Testing twelve moments of four fermion modes

The c are fermion operators, and n = c†c. Does any state have these means?
  (a) ⟨n₁⟩ = 0.52, ⟨n₃⟩ = 0.34, ⟨n₁n₂⟩ = 0.02, ⟨n₁n₃⟩ = 0.18, ⟨n₁n₄⟩ = 0.32, ⟨n₂n₃⟩ = 0.08, ⟨n₂n₄⟩ = 0.32, ⟨n₁c†₃c₄⟩ = 0.24, ⟨n₂c†₃c₄⟩ = −0.16, ⟨n₄c†₁c₂⟩ = 0.32, ⟨c†₁c†₂c₄c₃⟩ = −0.04, ⟨c†₁c†₄c₃c₂⟩ = −0.16
  (b) ⟨n₁⟩ = 0.32, ⟨n₃⟩ = 0.8, ⟨n₁n₂⟩ = 0.16, ⟨n₁n₃⟩ = 0.16, ⟨n₁n₄⟩ = 0, ⟨n₂n₃⟩ = 0.64, ⟨n₂n₄⟩ = 0.04, ⟨n₁c†₃c₄⟩ = 0, ⟨n₂c†₃c₄⟩ = 0.16, ⟨n₄c†₁c₂⟩ = −0.2, ⟨c†₁c†₂c₄c₃⟩ = 0, ⟨c†₁c†₄c₃c₂⟩ = 0.2
  (c) ⟨n₁⟩ = 0.9, ⟨n₃⟩ = 0.15, ⟨n₁n₂⟩ = 0.8, ⟨n₁n₃⟩ = 0.05, ⟨n₁n₄⟩ = 0.05, ⟨n₂n₃⟩ = 0.05, ⟨n₂n₄⟩ = 0, ⟨n₁c†₃c₄⟩ = 0.05, ⟨n₂c†₃c₄⟩ = 0, ⟨n₄c†₁c₂⟩ = 0, ⟨c†₁c†₂c₄c₃⟩ = 0.2, ⟨c†₁c†₄c₃c₂⟩ = 0.05
  (d) ⟨n₁⟩ = 0.7, ⟨n₃⟩ = 0.3, ⟨n₁n₂⟩ = 0.45, ⟨n₁n₃⟩ = 0.05, ⟨n₁n₄⟩ = 0.2, ⟨n₂n₃⟩ = 0.05, ⟨n₂n₄⟩ = 0.05, ⟨n₁c†₃c₄⟩ = −0.1, ⟨n₂c†₃c₄⟩ = −0.05, ⟨n₄c†₁c₂⟩ = 0.1, ⟨c†₁c†₂c₄c₃⟩ = 0.3, ⟨c†₁c†₄c₃c₂⟩ = −0.4

(a) For A = x₁·n₁c₄ + x₂·c†₁c₃c₂ + x₃·c†₁c₄c₂ + x₄·c†₃c₂c₁ with real x, every state has ⟨A†A + AA†⟩ = xᵀMx ≥ 0 (the T2 condition). Here Mᵢⱼ is the real part of ⟨Oᵢ†Oⱼ + OⱼOᵢ†⟩, for the operators O in A. The given means are real, so the adjoint of each operator has the same mean:
  M₁₁ = ⟨n₁⟩; M₁₂ = −⟨c†₁c†₄c₃c₂⟩; M₁₃ = −⟨n₄c†₁c₂⟩; M₁₄ = ⟨c†₁c†₂c₄c₃⟩
  M₂₂ = ⟨n₁⟩ − ⟨n₁n₂⟩ − ⟨n₁n₃⟩ + ⟨n₂n₃⟩; M₂₃ = −⟨n₁c†₃c₄⟩ + ⟨n₂c†₃c₄⟩; M₂₄ = 0
  M₃₃ = ⟨n₁⟩ − ⟨n₁n₂⟩ − ⟨n₁n₄⟩ + ⟨n₂n₄⟩; M₃₄ = 0
  M₄₄ = ⟨n₃⟩ + ⟨n₁n₂⟩ − ⟨n₁n₃⟩ − ⟨n₂n₃⟩
With the given numbers, M = [[0.52, 0.16, −0.32, −0.04], [0.16, 0.4, −0.4, 0], [−0.32, −0.4, 0.5, 0], [−0.04, 0, 0, 0.1]]. No principal 2 × 2 minor is negative. Completing squares,
  50xᵀMx = (1/5)(−2x₁ + 5x₄)² + (4/5)(2x₁ + 5x₂ − 5x₃)² + (1/5)(−8x₁ + 5x₃)² + (46/5)x₁².

No square has a negative coefficient, which proves nothing by itself. But the means are those of |1100⟩ + 3|1010⟩ + 4|1001⟩ − 2|0110⟩ + 4|0101⟩ − 2|0011⟩ (created in the order of the modes), of squared norm 50.

(b) With the given numbers, M = [[0.32, −0.2, 0.2, 0], [−0.2, 0.64, 0.16, 0], [0.2, 0.16, 0.2, 0], [0, 0, 0, 0.16]]. Completing squares,
  25xᵀMx = 4x₄² + (1/5)(5x₁ + 4x₂ + 5x₃)² + 3(x₁ − 3x₂)² − (71/5)x₂².

The squared forms are independent, so a negative coefficient makes xᵀMx negative for some x, and no state has these means. For example, A = n₁c₄ + c†₁c₃c₂ − 2c†₁c₄c₂ demands 6⟨n₁⟩ − 5⟨n₁n₂⟩ − ⟨n₁n₃⟩ − 4⟨n₁n₄⟩ + ⟨n₂n₃⟩ + 4⟨n₂n₄⟩ + 4⟨n₁c†₃c₄⟩ − 4⟨n₂c†₃c₄⟩ + 4⟨n₄c†₁c₂⟩ − 2⟨c†₁c†₄c₃c₂⟩ ≥ 0, but 6·0.32 − 5·0.16 − 0.16 + 0.64 + 4·0.04 − 4·0.16 + 4·(−0.2) − 2·0.2 = −0.08.

(c) With the given numbers, M = [[0.9, −0.05, 0, 0.2], [−0.05, 0.1, −0.05, 0], [0, −0.05, 0.05, 0], [0.2, 0, 0, 0.85]]. Completing squares,
  20xᵀMx = (−x₂ + x₃)² + (−x₁ + x₂)² + (1/17)(17x₁ + 4x₄)² + (273/17)x₄².

The means pass, and are those of 4|1100⟩ − |1010⟩ − |1001⟩ − |0110⟩ + |0011⟩, of squared norm 20.

(d) With the given numbers, M = [[0.7, 0.4, −0.1, 0.3], [0.4, 0.25, 0.05, 0], [−0.1, 0.05, 0.1, 0], [0.3, 0, 0, 0.65]]. Completing squares,
  20xᵀMx = (1/13)(6x₁ + 13x₄)² + (1/2)(−2x₁ + x₂ + 2x₃)² + (9/2)(2x₁ + x₂)² − (114/13)x₁².

No state has these means: A = n₁c₄ − c†₁c₃c₂ + c†₁c₄c₂ demands 3⟨n₁⟩ − 2⟨n₁n₂⟩ − ⟨n₁n₃⟩ − ⟨n₁n₄⟩ + ⟨n₂n₃⟩ + ⟨n₂n₄⟩ + 2⟨n₁c†₃c₄⟩ − 2⟨n₂c†₃c₄⟩ − 2⟨n₄c†₁c₂⟩ + 2⟨c†₁c†₄c₃c₂⟩ ≥ 0, but 3·0.7 − 2·0.45 − 0.05 − 0.2 + 0.05 + 0.05 + 2·(−0.1) − 2·(−0.05) − 2·0.1 + 2·(−0.4) = −0.05.